Closed walks for free fermions on a graph of nine sites and 16 bonds

Each site has one fermion mode, and the number of particles is free. Enclose the lowest eigenvalue E₀ of
  (a) H = (−2c₁†c₂ − c₁†c₃ − 2c₂†c₃ − 2c₂†c₄ + c₂†c₅ − 2c₃†c₅ − c₃†c₆ + c₄†c₅ − 2c₄†c₇ − 2c₄†c₈ + c₅†c₆ − 2c₅†c₈ + c₅†c₉ − 2c₆†c₉ − c₇†c₈ − c₈†c₉ + h.c.) − c₁†c₁ + c₂†c₂ − c₃†c₃ + c₄†c₄ + c₅†c₅ − c₆†c₆ − c₇†c₇ − c₈†c₈ − c₉†c₉
  (b) H = (−2c₁†c₂ − 2c₁†c₃ − 3c₂†c₃ − 3c₂†c₄ − 2c₂†c₅ − c₃†c₅ − 3c₃†c₆ − 2c₄†c₅ − 2c₄†c₇ − 3c₄†c₈ − c₅†c₆ − c₅†c₈ − c₅†c₉ − 3c₆†c₉ − 2c₇†c₈ − 3c₈†c₉ + h.c.) + 2c₂†c₂ + 2c₃†c₃ + 2c₄†c₄ + 2c₈†c₈
  (c) H = (−2c₁†c₂ − c₁†c₃ + c₂†c₃ − 2c₂†c₄ − c₂†c₅ − c₃†c₅ − 2c₃†c₆ − c₄†c₅ − 2c₄†c₇ + c₄†c₈ + c₅†c₆ − c₅†c₈ + c₅†c₉ − 2c₆†c₉ − c₇†c₈ − 2c₈†c₉ + h.c.)

Bounds, including intermediate ones, are rounded outwards (lower ones down, upper ones up). Percentages come from the rounded numbers as printed.

(a) Let T be the one-particle matrix. Filling its negative levels gives E₀ = (tr T − S)/2, with S = tr |T|. S is bounded through the traces of powers of T, which are sums over closed walks. Here tr T = −3. Applied to each site's unit vector, T, T² and T³ give
  site 1 (and 7, in another order): (−1, −2, −1, 0, 0, 0, 0, 0, 0), (6, 2, 6, 4, 0, 1, 0, 0, 0), (−16, −30, −17, 0, −5, −7, −8, −8, −2)
  site 2 (and 4): (−2, 1, −2, −2, 1, 0, 0, 0, 0), (2, 14, 0, −3, 4, 3, 4, 2, 1), (−30, 20, −41, −39, 15, −1, 0, −9, −5)
  site 3 (and 8): (−1, −2, −1, 0, −2, −1, 0, 0, 0), (6, 0, 11, 2, −3, 0, 0, 4, 0), (−17, −41, −11, −9, −31, −14, −8, −2, −7)
  site 5: (0, 1, −2, 1, 1, 1, 0, −2, 1), (0, 4, −3, 4, 13, 0, 0, −3, 0), (−5, 15, −31, 15, 33, 16, −5, −31, 16)
  site 6 (and 9): (0, 0, −1, 0, 1, −1, 0, 0, −2), (1, 3, 0, 1, 0, 7, 0, 0, 5), (−7, −1, −14, −5, 16, −17, −2, −7, −19)
Their squared norms add up to tr T² = 2·6 + 2·14 + 2·11 + 13 + 2·7 = 89, tr T⁴ = 2·93 + 2·255 + 2·186 + 219 + 2·85 = 1457 and tr T⁶ = 2·1651 + 2·4834 + 2·3446 + 4023 + 2·1230 = 26345. By Hölder's inequality, √((tr T²)³/tr T⁴) ≤ S ≤ √(n tr T²) for n sites. That is √(89³/1457) ≤ S ≤ √(9·89), or 21.9965 ≤ S ≤ 28.3020.

By the rows' sums of absolute values, every level has a size x between 0 and 9. Sum over the levels a polynomial that is nonnegative there, and whose only odd power is x:
  (x − 3)²(9 − x)(x + 15) = −x⁴ + 162x² − 864x + 1215, so S ≤ (−1457 + 162·89 + 1215·9)/864 = 2987/108 ≤ 27.6575
  (x² − 6x + 7)²(x² + 12x + 43) = x⁶ − 51x⁴ + 1191x² − 3024x + 2107, so S ≤ (26345 − 51·1457 + 1191·89 + 2107·9)/3024 = 1375/54 ≤ 25.4630
Finally, E₀ = (−3 − S)/2.

Hence −14.2315 ≤ E₀ ≤ −12.4982, a gap of 16% of the upper bound's depth below the spectrum's mean (at −3/2). Numerically (uncertified) E₀ ≈ −13.7944, so the upper bound has 75% of the slack.

(b) Here tr T = 8. Applied to each site's unit vector, T, T² and T³ give
  site 1 (and 7): (0, −2, −2, 0, 0, 0, 0, 0, 0), (8, 2, 2, 6, 6, 6, 0, 0, 0), (−8, −48, −42, −6, −24, −12, −12, −24, −24)
  site 2 (and 4): (−2, 2, −3, −3, −2, 0, 0, 0, 0), (2, 30, −6, −8, 5, 11, 6, 11, 2), (−48, 88, −144, −161, −62, 7, −6, 23, −71)
  site 3 (and 8): (−2, −3, 2, 0, −1, −3, 0, 0, 0), (2, −6, 27, 11, 7, −5, 0, 1, 10), (−42, −144, 76, 23, −43, −118, −24, −68, 5)
  site 5: (0, −2, −1, −2, 0, −1, 0, −1, −1), (6, 5, 7, 5, 12, 6, 6, 7, 6), (−24, −62, −43, −62, −46, −51, −24, −43, −51)
  site 6 (and 9): (0, 0, −3, 0, −1, 0, 0, 0, −3), (6, 11, −5, 2, 6, 19, 0, 10, 1), (−12, 7, −118, −71, −51, 6, −24, 5, −93)
So tr T² = 2·8 + 2·30 + 2·27 + 12 + 2·19 = 180, tr T⁴ = 2·180 + 2·1311 + 2·1065 + 436 + 2·684 = 6916 and tr T⁶ = 2·6184 + 2·66204 + 2·49803 + 19856 + 2·31045 = 326328. By Hölder's inequality, √(180³/6916) ≤ S ≤ √(9·180), or 29.0389 ≤ S ≤ 40.2493.

Now x ≤ 12:
  (x − 4)²(12 − x)(x + 20) = −x⁴ + 288x² − 2048x + 3840, so S ≤ (−6916 + 288·180 + 3840·9)/2048 ≤ 38.8106
  (x² − 10x + 20)²(x² + 20x + 120) = x⁶ − 140x⁴ + 9200x² − 40000x + 48000, so S ≤ (326328 − 140·6916 + 9200·180 + 48000·9)/40000 = 36.1522
  x(x − 6)²(12 − x)(x² + 24x + 162) = −x⁶ + 234x⁴ − 18792x² + 69984x, so S ≥ (326328 − 234·6916 + 18792·180)/69984 ≥ 29.8717
Finally, E₀ = (8 − S)/2.

Hence −14.0761 ≤ E₀ ≤ −10.9358, a gap of 21% of the upper bound's depth below the spectrum's mean (at 4). Numerically E₀ ≈ −13.1365, so the upper bound has 70% of the slack.

(c) Here tr T = 0. Applied to each site's unit vector, T, T² and T³ give
  site 1 (and 7): (0, −2, −1, 0, 0, 0, 0, 0, 0), (5, −1, −2, 4, 3, 2, 0, 0, 0), (4, −23, −13, −1, 1, 7, −8, 1, −1)
  site 2 (and 4): (−2, 0, 1, −2, −1, 0, 0, 0, 0), (−1, 10, 3, 1, 1, −3, 4, −1, −1), (−23, 2, 16, −30, −17, −3, −1, −2, 9)
  site 3 (and 8): (−1, 1, 0, 0, −1, −2, 0, 0, 0), (−2, 3, 7, −1, −3, −1, 0, 1, 3), (−13, 16, 10, −2, −8, −23, 1, −4, −3)
  site 5: (0, −1, −1, −1, 0, 1, 0, −1, 1), (3, 1, −3, 1, 6, 0, 3, −3, 0), (1, −17, −8, −17, 4, 12, 1, −8, 12)
  site 6 (and 9): (0, 0, −2, 0, 1, 0, 0, 0, −2), (2, −3, −1, −1, 0, 9, 0, 3, 1), (7, −3, −23, 9, 12, 0, −1, −3, −24)
So tr T² = 2·5 + 2·10 + 2·7 + 6 + 2·9 = 68, tr T⁴ = 2·59 + 2·139 + 2·83 + 74 + 2·106 = 848 and tr T⁶ = 2·831 + 2·2073 + 2·1148 + 1012 + 2·1398 = 11912. By Hölder's inequality, √(68³/848) ≤ S ≤ √(9·68), or 19.2559 ≤ S ≤ 24.7387.

Now x ≤ 6:
  (2x − 5)²(6 − x)(x + 11) = −4x⁴ + 339x² − 1445x + 1650, so S ≤ (−4·848 + 339·68 + 1650·9)/1445 = 406/17 ≤ 23.8824
  (x² − 5x + 5)²(x² + 10x + 30) = x⁶ − 35x⁴ + 575x² − 1250x + 750, so S ≤ (11912 − 35·848 + 575·68 + 750·9)/1250 = 22.4656
Finally, E₀ = −S/2.

Hence −11.2328 ≤ E₀ ≤ −9.6279, a gap of 17% of the upper bound's depth below the spectrum's mean (at 0). Numerically E₀ ≈ −10.9992, so the upper bound has 85% of the slack.